Handy–Bessis bounds for the potential 10x⁶ − x⁴ on −1 < x < 1

A particle is held in −1 < x < 1 by hard walls, where ψ = 0. It has H = p² + V, with V = 10x⁶ − x⁴ and ħ = 2m = 1. V has local minima of −0.00148 at x ≈ ±0.258; a local maximum of 0 at x = 0. Bound the lowest level, E₀.

Bounds, including derived ones, are rounded outwards (lower ones down, upper ones up). Widths come from the printed numbers.

The lowest state has no node, so μₜ = ∫xᵗψ dx are the moments of a positive measure. For a test function h, (H − E)h = R with
  R = −h″ + (10x⁶ − x⁴ − E)h.
At E = E₀, ∫Rψ dx = −σh(−1) − σh(1), where σ = |ψ′| at x = 1. Taking h = xᵗ for even t gives
  10μₜ₊₆ − μₜ₊₄ − Eμₜ − t(t − 1)μₜ₋₂ + 2σ = 0
With μ₀ = 1, in terms of E, μ₂, μ₄ and μ₆,
  σ = 0.5E + 0.5μ₄ − 5μ₆
  μ₈ = 0.2 − 0.1E + 0.1Eμ₂ − 0.1μ₄ + 1.1μ₆
  μ₁₀ = 0.02 − 0.11E + 1.2μ₂ + 0.01Eμ₂ − 0.11μ₄ + 0.1Eμ₄ + 1.11μ₆
  μ₁₂ = 0.002 − 0.111E + 0.12μ₂ + 0.001Eμ₂ + 2.889μ₄ + 0.01Eμ₄ + 1.111μ₆ + 0.1Eμ₆
  μ₁₄ = (2 − 911E − 100E² + 120μ₂ + Eμ₂ + 100E²μ₂ + 1889μ₄ − 90Eμ₄ + 67111μ₆ + 1200Eμ₆)/10000

Their Hankel matrix must be positive, also when weighted by 1 − x². For instance,
  μ₄μ₈ − μ₆² = 0.2μ₄ − 0.1Eμ₄ + 0.1Eμ₂μ₄ − 0.1μ₄² + 1.1μ₄μ₆ − μ₆² ≥ 0
Where that fails, some h has R > 0 and is not negative at a wall, which the integral above forbids at E₀. At E = 1.7,
  h = −x² + 1.1
  h″ = −2
  R = −10x⁸ + 12x⁶ − 1.1x⁴ + 1.7x² + 0.13
R is positive for −1 < x < 1, with minimum 0.13 at x = 0. As h > 0 too, the local energy E + R/h exceeds E, and E₀ > 1.7 (Barta).
At E = 2.3,
  h = x⁴ − 6x² + 5.1
  h″ = 12x² − 12
  R = 10x¹⁰ − 61x⁸ + 57x⁶ − 7.4x⁴ + 1.8x² + 0.27
R is positive for −1 < x < 1, with minimum 0.27 at x = 0. Also h > 0, so E₀ > 2.3.
At E = 2.7,
  h = −x⁴ + 4x² − 2.98
  h″ = −12x² + 8
  R = −10x¹⁰ + 41x⁸ − 33.8x⁶ + 5.68x⁴ + 1.2x² + 0.046
R is positive for −1 < x < 1, with minimum 0.041 at x ≈ ±0.761. Here h(1) = 0.02, and h changes sign just inside the walls. Kept only where h < 0, so that hR < 0, the test function is a trial state of energy below E, so E₀ < 2.7.
The table has the best bounds found as more moments are used, each with an exactly checked h. Diagonalization guides the search for E. The interval's width is relative to the first excitation energy, E₁ − E₀ ≈ 7.70.

moments up to | largest parity block | E₀ | width | seconds
x⁶ | 2 | ≥ −0.1 | — | 0.03
x⁸ | 3 | ≥ 1.9 | — | 0.04
x¹⁰ | 3 | [2.39, 2.67] | 0.036 | 0.03
x¹² | 4 | [2.47, 2.634] | 0.021 | 0.04
x¹⁴ | 4 | [2.561, 2.623] | 0.0081 | 0.04
x¹⁶ | 5 | [2.5967, 2.6033] | 8.6×10⁻⁴ | 0.05
x²⁰ | 6 | [2.59924, 2.59940] | 2.1×10⁻⁵ | 0.05
x²⁴ | 7 | [2.5993355, 2.5993370] | 1.9×10⁻⁷ | 0.07

With moments up to x¹⁰: without the matrix weighted by 1 − x², only E₀ ≥ 1.5 is found.

E₀ is concave in the coefficient of x⁴ in V, with slope ⟨x⁴⟩. The same method gives E₀ ≥ 2.58776 at −1.3 and E₀ ≥ 2.6108624 at −0.7. The chords to E₀ ≤ 2.5993370 at −1 put ⟨x⁴⟩ in [0.03841, 0.03859], and diagonalization gives 0.03850.

Let E* be the lowest level for odd states. With test functions x h,
  R = −h″ − 2x⁻¹h′ + (10x⁶ − x⁴ − E)h
  10μₜ₊₆ − μₜ₊₄ − Eμₜ − t(t + 1)μₜ₋₂ + 2σ = 0
  σ = 0.5E + 0.5μ₄ − 5μ₆
  μ₈ = 0.6 − 0.1E + 0.1Eμ₂ − 0.1μ₄ + 1.1μ₆
  μ₁₀ = 0.06 − 0.11E + 2μ₂ + 0.01Eμ₂ − 0.11μ₄ + 0.1Eμ₄ + 1.11μ₆
At E = 10.1,
  h = −x⁶ + 5x⁴ − 9.7x² + 5.704
  h′ = −6x⁵ + 20x³ − 19.4x
  h″ = −30x⁴ + 60x² − 19.4
  R = −10x¹² + 51x¹⁰ − 102x⁸ + 76.84x⁶ − 14.204x⁴ − 2.03x² + 0.5896
R is positive for −1 < x < 1, with minimum 0.043 at x ≈ ±0.506. Also h > 0, so E* > 10.1.
At E = 10.4,
  h = x⁶ − 5.6x⁴ + 10.9x² − 6.297
  h′ = 6x⁵ − 22.4x³ + 21.8x
  h″ = 30x⁴ − 67.2x² + 21.8
  R = 10x¹² − 57x¹⁰ + 114.6x⁸ − 84.27x⁶ + 22.537x⁴ − 1.36x² + 0.0888
R is positive for −1 < x < 1, with minimum 0.032 at x ≈ ±0.736. Here h(1) = 0.003, and h changes sign just inside the walls, so E* < 10.4.
Moments up to x²⁴ put E* in [10.3021091, 10.3021120], and E* − E₀ in [7.7027721, 7.7027765].